Lowest energy at 2 flux quanta per cell in an oblique lattice with plane group p1

A spinless charge in the infinite plane has H = (−i∇ − A)² + V, with

V = −0.1 C₁ + 0.2 C₂ − 0.1 C₃
C₁ = sin x
C₂ = sin y
C₃ = sin(x − y)

The coordinates are the phases bᵢ·r of the cell's reciprocal basis, so ∇² = ∂x² + 0.5∂x∂y + 1.25∂y², with energies in units of ħ²b₁²/2m. Reciprocal vectors G = (h, j) have integer entries, and |G|² = h² + 0.5hj + 1.25j². Lengths are in units of 1/b₁. The field B = curl A is uniform, and B times the cell's area is 2π × 2. Bound the bottom E₀ of the spectrum.

Bounds are rounded outwards (lower ones down, upper ones up) unless marked ≈, and the factors exp(−X/2) and √(1 − exp(−X)) below are rounded up. Percentages come from the printed numbers.

The cell's area is 4π²/√1.1875, so B ≈ 0.34687016, and without V the Landau levels are (2n + 1)B. Term by term V ≥ −(0.1×1 + 0.2×1 + 0.1×1) = −0.4, and subdividing the cell proves V ≥ v = −0.353. Hence E₀ ≥ B + v ≥ −0.007. By the diamagnetic inequality, E₀ is also at least its value with no field, which plane waves put above −0.024. To mix the two, let K = (−i∇ − A)² ≥ B and write H = 0.8K + (0.2K + V). The bracket is at least the bottom of −0.2∇² + V, which plane waves put above −0.105. So E₀ ≥ 0.8B − 0.105 ≥ 0.172, better than either.

Let P project on the lowest Landau level. It turns a wave exp(iG·r) into exp(−X/2) times a unitary, with X = |G|²/2B. These are the waves of V and V²:

wave | G² | sum of coefficients' sizes ≤ | X | exp(−X/2) ≤
C₁ | 1 | 1 | 1.44 | 0.487
C₂ | 1.25 | 1 | 1.80 | 0.407
C₃ | 1.75 | 1 | 2.523 | 0.284
C₄ = cos x | 1 | 1 | 1.44 | 0.487
C₅ = cos y | 1.25 | 1 | 1.80 | 0.407
C₆ = cos(x − y) | 1.75 | 1 | 2.52 | 0.284
C₇ = cos(x + y) | 2.75 | 1 | 3.964 | 0.138
C₈ = cos 2x | 4 | 1 | 5.77 | 0.056
C₉ = cos(2x − y) | 4.25 | 1 | 6.13 | 0.047
C₁₀ = cos(x − 2y) | 5 | 1 | 7.21 | 0.028
C₁₁ = cos 2y | 5 | 1 | 7.21 | 0.028
C₁₂ = cos(2x − 2y) | 7 | 1 | 10.1 | 0.007

So ‖PVP‖ ≤ 0.1×0.487 + 0.2×0.407 + 0.1×0.284 = 0.1585. Each wave leaks out of the level with amplitude √(1 − exp(−X)), so the squared coupling to higher levels is at most (0.1×0.874 + 0.2×0.914 + 0.1×0.96)² ≤ 0.1342. It's also at most ‖PV²P‖, and
V² = 0.03 + 0.02 C₄ + 0.01 C₅ − 0.02 C₆ + 0.02 C₇ − 0.005 C₈ − 0.01 C₉ − 0.02 C₁₀ − 0.02 C₁₁ − 0.005 C₁₂
makes that at most 0.03 + 0.02×0.487 + 0.01×0.407 + 0.02×0.284 + 0.02×0.138 + 0.005×0.056 + 0.01×0.047 + 0.02×0.028 + 0.02×0.028 + 0.005×0.007 ≤ 0.0542. The two blocks of H are at least B − 0.1585 ≥ 0.1883 and 3B + v ≥ 0.6876. The 2×2 matrix with that diagonal and squared coupling 0.0542 gives E₀ ≥ 0.096, which is no improvement. From above, the level's Gaussian state damps each wave by exp(−X). Centred at (1/3, 3/2)π, where C₁ ≈ 0.87, C₂ ≈ −1.00 and C₃ ≈ 0.50, it gives E₀ ≤ 0.290.

The unitaries for (1, 0) and (0, 1) commute up to exp(±2πi × 1/2), so they reduce to 2×2 clock and shift matrices, times phases exp(iθ₁) and exp(iθ₂). Now let P keep N levels. At each θ, Ritz's method gives an upper bound. Any E < (2N + 1)B + v is a lower one if no eigenvalue falls below it on subtracting [PV²P − (PVP)²]/[(2N + 1)B + v − E] (Schur). The best state's energy is stationary in θ, so a grid of half-spacing δ misses it by at most ½Σ|V(G)|(|h| + |j|)²δ² ≈ 0.350δ², an allowance that the lower bounds include.

N | (2N + 1)B + v | E₀ ≥ | E₀ ≤ | width/(B − E₀) | allowance for θ | time
1 | 0.69 | 0.202 | 0.253 | 47% | 0.00030 | 0.3 s
2 | 1.38 | 0.231 | 0.249 | 16% | 0.00030 | 0.4 s
4 | 2.77 | 0.2371 | 0.2392 | 1.9% | 3.3×10⁻⁵ | 0.5 s
8 | 5.54 | 0.237600 | 0.237621 | 0.019% | 3.7×10⁻⁶ | 0.5 s
32 | 22.19 | 0.2376026 | 0.2376064 | 0.0035% | 3.7×10⁻⁶ | 2.3 s

So 0.2376026 ≤ E₀ ≤ 0.2376064, and the lattice lowers the energy by between 0.1092637 and 0.1092676. The lowest level's upper bound alone finds 86% of the proved 0.1092637. At other fields:

flux quanta | B | E₀ | B − E₀
0 | 0 | [−0.024, −0.023] | [0.023, 0.024]
1 | 0.1734 | [0.098, 0.099] | [0.074, 0.076]
2 | 0.34687016 | [0.2376026, 0.2376064] | [0.1092637, 0.1092676]
4 | 0.6937 | [0.529, 0.530] | [0.163, 0.165]